Whole electrons as constraints: BaCl as its bond stretches, (7e, 7o)

The bond length is set to r = 2.69, 5.4, 6.7 and 8.6 Å. At each point H is the Coulomb Hamiltonian of 7 electrons in the 7 active orbitals of a ²A₁ CASSCF/def2-SVP (core potential on Ba) solution, with 10 inner orbitals (6 a₁, 2 b₁, 2 b₂) kept full. This finite model is defined by its integrals in double precision, and its lower bounds say nothing about the continuum.

The active orbitals are rotated to diagonalize their Löwdin population on one side of the bond, A (Ba), assigned to A if that exceeds ½, and made natural within each side. At 8.6 Å, A has orbital 1 of these (C2v labels), where outer means beyond the valence shells:
1 (a₁): Ba 6sσ
2 (b₁): Cl 3pπ
3 (b₂): Cl 3pπ
4 (a₁): Cl 3pσ
5 (a₁): outer Cl dσ
6 (b₁): outer Cl dπ
7 (b₂): outer Cl dπ

E(r) is H's lowest doublet eigenvalue, in millihartree (mEh) from −484.577 hartree, and the stretching energy is E(8.6 Å) − E(2.69 Å). Do the density-matrix lower bounds share out fractions of an electron, and what does it buy to forbid that?

Energy bounds are rounded outwards (lower ones down, upper ones up). The gaps and percentages that follow come from the printed numbers.

⟨H⟩ is linear in the one- and two-electron density matrices (the moments), so its minimum under conditions that every state obeys is a lower bound, here certified in interval arithmetic. The minimizing moments are called the optimum. With annihilators a, occupations n = a†a and their total N, ⟨B†B⟩ ≥ 0 for any linear combination B of monomials aa (D), a†a† (Q) or a†a (G). For aaa (T1) or a†aa (T2), the three-electron terms cancel in ⟨B†B + BB†⟩ ≥ 0. With S_z = S = 1/2, the sum rules are ⟨X(N↑ − 4)⟩ = ⟨X(N↓ − 3)⟩ = ⟨XS₊⟩ = 0 for X = 1 or a†a.

A count K, meaning a sum of occupations with integer coefficients, has integer eigenvalues, so ⟨(K − j)(K − j − 1)⟩ ≥ 0 for every whole j. This cut is linear in the moments. It says that if ⟨K⟩ has the fractional part f, then K's variance is at least f(1 − f), where G only asks for 0.

Full CI gives a numerically exact trial state Ψ, and a stretching energy of 187.274 mEh. Each lower bound below is followed by its gap to the trial energy, as a share of that. N_A counts the active electrons on A, and is listed by its mean and variance (rounded and uncertified).
r | E ≤ | N_A in Ψ | E ≥ by DQG | its N_A | E ≥ by DQG+T1+T2 | its N_A
2.69 Å | −0.288 | 1.001, 0.001 | −3.66 (1.8%) | 1.002, 0.002 | −0.326 (0.020%) | 1.001, 0.001
5.4 Å | 132.009 | 1.006, 0.006 | 128.26 (2.0%) | 1.012, 0.012 | 131.982 (0.014%) | 1.006, 0.006
6.7 Å | 164.079 | 1.004, 0.004 | 159.92 (2.2%) | 1.013, 0.013 | 164.053 (0.014%) | 1.004, 0.004
8.6 Å | 186.986 | 1.001, 0.001 | 182.44 (2.4%) | 1.016, 0.016 | 186.960 (0.014%) | 1.001, 0.001
At 8.6 Å neither optimum clearly breaks the cut for N_A, but other counts can still be too sharp.

At 8.6 Å, Ψ has the leading weights |1222000⟩ 0.983, |1121110⟩ 0.0031, |1211101⟩ 0.0031, |1220200⟩ 0.0020 (digits are occupations), and the mean occupations 1.00, 1.99, 1.99, 1.98, 0.01, 0.01, 0.01. The DQG optimum has 1.02, 1.99, 1.99, 1.98, 0.01, 0.01, 0.01. A search over coefficients 0 and ±1 now adds, at first one at a time, cuts that are violated by over 0.001 (n with no arrow counts both spins). Each line describes the optimum under the cuts above it, only the first few are shown, and a sum marked ≈ was taken before rounding. From DQG, each line's cut is the best of up to six tried.

From DQG, where E ≥ 182.44:
K = n₄↑ + n₅↑ − n₄↓ − n₅↓ has the mean 0.0080 and the variance 0.0044, below 0.0080×0.9920 = 0.0079 (in Ψ, 0.0014 and 0.0022). Imposing ⟨K(K − 1)⟩ ≥ 0 gives E ≥ 182.56, with 2.6% of the gap closed.
K = n₂↑ + n₅↑ + n₆↑ − n₂↓ − n₆↓ has the mean 0.0107 and the variance 0.0084, below 0.0107×0.9893 = 0.0106 (in Ψ, 0.0056 and 0.0061). Imposing ⟨K(K − 1)⟩ ≥ 0 gives E ≥ 182.60, with 3.5% of the gap closed so far.
K = n₃↑ + n₅↑ + n₇↑ − n₃↓ − n₇↓ has the mean 0.0105 and the variance 0.0080, below 0.0105×0.9895 = 0.0104 (in Ψ, 0.0056 and 0.0061). Imposing ⟨K(K − 1)⟩ ≥ 0 gives E ≥ 182.63, with 4.2% of the gap closed so far.

At 5.4 Å, the orbitals are 1 [Ba 6sσ, a₁], 2 [Cl 3pπ, b₁], 3 [Cl 3pπ, b₂], 4 [Cl 3pσ, a₁], 5 [outer Cl dσ, a₁], 6 [outer Cl dπ, b₁] and 7 [outer Cl dπ, b₂], with the first on A. Ψ has the leading weights |1222000⟩ 0.978, |2221000⟩ 0.0064, |1121110⟩ 0.0030, |1211101⟩ 0.0030, and the mean occupations 1.01, 1.99, 1.99, 1.98, 0.01, 0.01, 0.01. The DQG optimum has 1.01, 1.99, 1.99, 1.98, 0.01, 0.01, 0.01.

From DQG, where E ≥ 128.26:
K = n₁↓ + n₃↓ + n₇↓ − n₃↑ − n₇↑ has the mean 0.0106 and the variance 0.0090, below 0.0106×0.9894 = 0.0105 (in Ψ, 0.0065 and 0.0071). Imposing ⟨K(K − 1)⟩ ≥ 0 gives E ≥ 128.28, with 0.5% of the gap closed.
K = n₁↓ + n₂↓ + n₆↓ − n₂↑ − n₃↑ − n₆↑ has the mean −0.9843 and the variance 0.0138, below 0.0157×0.9843 = 0.0155 (in Ψ, −0.9897 and 0.0108). Imposing ⟨K(K + 1)⟩ ≥ 0 gives E ≥ 128.29, with 0.8% of the gap closed so far.
K = n₄↑ + n₅↑ − n₄↓ − n₅↓ has the mean 0.0089 and the variance 0.0077, below 0.0089×0.9911 = 0.0088 (in Ψ, 0.0065 and 0.0070). Imposing ⟨K(K − 1)⟩ ≥ 0 gives E ≥ 128.31, with 1.3% of the gap closed so far.

The lower bounds after up to 24 such cuts each (at most 12 a round), with the share of each gap that the cut for N_A alone closes, and that all of them close (– if the search found none violated by over 0.001 at the start, or there was no gap):
r | DQG and cuts | N_A alone | all cuts | DQG+T1+T2 and cuts | N_A alone | all cuts
2.69 Å | −3.54 (1.7%) | – | 3.6% | −0.326 (0.020%) | – | –
5.4 Å | 128.34 (2.0%) | – | 2.1% | 131.982 (0.014%) | – | –
6.7 Å | 160.06 (2.1%) | – | 3.4% | 164.053 (0.014%) | – | –
8.6 Å | 182.66 (2.3%) | – | 4.8% | 186.960 (0.014%) | – | –

At 8.6 Å, DQG with cuts (10 s, the whole search included) is still looser than DQG+T1+T2 without (4.2 s). In this orbital space the stretching energy is at least 182.44 − (−0.288) = 182.728 mEh by DQG, and at least 186.960 − (−0.288) = 187.248 by DQG+T1+T2.